Ground-state bootstrap of a ring of quartic oscillators

On the whole of ℝ⁴, with ħ = 1, H = ½(p_x² + p_y² + p_z² + p_w²) + V and
  V = (x² + y² + z² + w²) + 0.1(x⁴ + y⁴ + z⁴ + w⁴) + (x²w² + x²y² + y²z² + z²w²).
Bound the ground energy E₀ on both sides.

Bounds, including derived ones, are rounded outwards (lower ones down, upper ones up). Widths and growth factors come from the printed numbers, and keep two significant digits.

Expanded, V = 0.1x⁴ + x²y² + x²w² + 0.1y⁴ + y²z² + 0.1z⁴ + z²w² + 0.1w⁴ + x² + y² + z² + w². The ground state is invariant under w → −w, z → −z, y → −y, x → −x, (y, w) → (w, y), (x, z) → (z, x) and (x, y, z, w) → (y, x, w, z). The partial derivatives of V are
  V_x = 0.4x³ + 2xy² + 2xw² + 2x
  V_y = 2x²y + 0.4y³ + 2yz² + 2y
  V_z = 2y²z + 0.4z³ + 2zw² + 2z
  V_w = 2x²w + 2z²w + 0.4w³ + 2w
Stationarity, ⟨[H, O]⟩ = 0, gives
  O = xp_x: ⟨p_x²⟩ = 0.4⟨x⁴⟩ + 2⟨x²y²⟩ + 2⟨x²w²⟩ + 2⟨x²⟩
So E₀ = ⟨ε⟩, with ε = 0.3x⁴ + 3x²y² + 3x²w² + 0.3y⁴ + 3y²z² + 0.3z⁴ + 3z²w² + 0.3w⁴ + 2x² + 2y² + 2z² + 2w².

Every state has ⟨O†O⟩ ≥ 0, and the ground state also has ⟨O†[H, O]⟩ ≥ 0, as O cannot lower its energy. For O = ∂_x + W, with a polynomial W, these are ⟨P⟩ ≥ 0 and ⟨N⟩ ≥ 0, where
  P = xV_x + W² − W_x, N = ½V_xx − 2WV_x + 0.5|∇W|², and likewise in the other variables.

From below:
  O = ∂_x + 1.5x: P₁ = 0.4x⁴ + 2x²y² + 2x²w² + 4.25x² − 1.5
  O = ∂_y + 1.5y: P₂ = 2x²y² + 0.4y⁴ + 2y²z² + 4.25y² − 1.5
  O = ∂_z + 1.5z: P₃ = 2y²z² + 0.4z⁴ + 2z²w² + 4.25z² − 1.5
  O = ∂_w + 1.5w: P₄ = 2x²w² + 2z²w² + 0.4w⁴ + 4.25w² − 1.5
  ε − 0.5P₁ − 0.5P₂ − 0.5P₃ − 0.5P₄ = 0.1x⁴ + x²y² + x²w² + 0.1y⁴ + y²z² + 0.1z⁴ + z²w² + 0.1w⁴ − 0.125x² − 0.125y² − 0.125z² − 0.125w² + 3
This equals 2.91 + 0.902x²y² + 0.902y²z² + 0.902x²w² + 0.902z²w² + vᵀGv, where the positive pivots of G's Gaussian elimination show that it is a sum of squares:
  v = (w², z², y², x², 1), G = [0.1, 0.049, 0, 0.049, −0.0625; 0.049, 0.1, 0.049, 0, −0.0625; 0, 0.049, 0.1, 0.049, −0.0625; 0.049, 0, 0.049, 0.1, −0.0625; −0.0625, −0.0625, −0.0625, −0.0625, 0.09], pivots ≈ 0.10, 0.076, 0.068, 0.0076, 0.011
Hence E₀ ≥ 2.91.

From above:
  O = ∂_x + 2.1x: N₅ = −1.68x⁴ − 8.4x²y² − 8.4x²w² − 7.8x² + y² + w² + 3.205
  O = ∂_y + 2.1y: N₆ = −8.4x²y² − 1.68y⁴ − 8.4y²z² + x² − 7.8y² + z² + 3.205
  O = ∂_z + 2.1z: N₇ = −8.4y²z² − 1.68z⁴ − 8.4z²w² + y² − 7.8z² + w² + 3.205
  O = ∂_w + 2.1w: N₈ = −8.4x²w² − 8.4z²w² − 1.68w⁴ + x² + z² − 7.8w² + 3.205
  −ε − 0.3N₅ − 0.3N₆ − 0.3N₇ − 0.3N₈ = 0.204x⁴ + 2.04x²y² + 2.04x²w² + 0.204y⁴ + 2.04y²z² + 0.204z⁴ + 2.04z²w² + 0.204w⁴ − 0.26x² − 0.26y² − 0.26z² − 0.26w² − 3.846
This equals −4.04 + 1.84x²y² + 1.84y²z² + 1.84x²w² + 1.84z²w² + vᵀGv:
  v = (w², z², y², x², 1), G = [0.204, 0.1, 0, 0.1, −0.13; 0.1, 0.204, 0.1, 0, −0.13; 0, 0.1, 0.204, 0.1, −0.13; 0.1, 0, 0.1, 0.204, −0.13; −0.13, −0.13, −0.13, −0.13, 0.194], pivots ≈ 0.20, 0.15, 0.14, 0.015, 0.027
Hence E₀ ≤ 4.04.

Give weight 1 to x, y, z and w and weight 2 to each momentum. Both conditions, for all O up to a total weight, and stationarity, for products of two such O, form a semidefinite program in the moments. Its least and greatest ⟨H⟩ bound E₀, and its duals are checked exactly. The width between the bounds is relative to the zero-point energy, E₀ − min V ≈ 3.30.

constraints | free moments | lower | upper | width | seconds
⟨V⟩ with position moments only | 4 | 0 | none | — | 0.04
weight 2, without ⟨O†[H, O]⟩ ≥ 0 | 4 | 2.92 | none | — | 0.09
weight 2 (19 operators) | 4 | 2.92 | 3.99 | 0.32 | 0.09
weight 3 (55 operators) | 10 | 3.29924 | 3.317 | 0.0054 | 0.3
weight 4 (140 operators) | 22 | 3.3001992 | 3.300289 | 2.7×10⁻⁵ | 0.9
weight 5 (316 operators) | 43 | 3.30020388 | 3.30020396 | 2.4×10⁻⁸ | 3

Trial states give E₀ ≤ 3.311 (Hartree product) and E₀ ≤ 3.30020390 (15 oscillator states a variable). The bootstrap's upper bound passes the first at weight 4.

With constraints left out at weight 4, each bound's distance from the opposite end of the best interval, [3.30020388, 3.30020390], grows by the factor in brackets:

restriction | lower | upper
momenta appear in no product | 3.2962 (×850) | 3.64 (×4000)
no product of two momenta | 3.300165 (×8.3) | 3.300299 (×1.1)
no O above weight 2 mixes three variables | 3.3001965 (×1.6) | 3.30043 (×2.7)
⟨O†O⟩ only without momenta | 3.00 (×64000) | 3.322 (×260)
⟨O†[H, O]⟩ ≥ 0 only to weight 3, stationarity kept | 3.29924 (×210) | 3.317 (×200)

The same constraints bound other means. The further columns are uncertified.

mean of | certified at weight 4 | a loose optimum at weight 2, without ⟨O†[H, O]⟩ ≥ 0 | Hartree product state
x² | [0.27385, 0.27392] | 0.3322 | 0.27
x²y² | [0.07010, 0.07016] | 0 within 10⁻⁴ | 0.073
y²w² | [0.07547, 0.07558] | 0.22 | 0.073
x⁴ | [0.22297, 0.22310] | 0.2207 | 0.22
p_x² | [0.91745, 0.91753] | 0.75 | 0.92

The loose optimum has ⟨x⁴⟩/⟨x²⟩² = 2.00, while the true ratio is in [2.971, 2.975]. The covariance of x² and y² is in [−0.004933, −0.004833], so they are anticorrelated. O = x − 0.01x³ − 0.06xy² + 0.01xz² − 0.06xw² has zero mean, ⟨O[H, O]⟩ ≤ 0.4641 and ⟨O²⟩ ≥ 0.2546, so E₁ − E₀ ≤ 1.823 (diagonalization gives 1.821).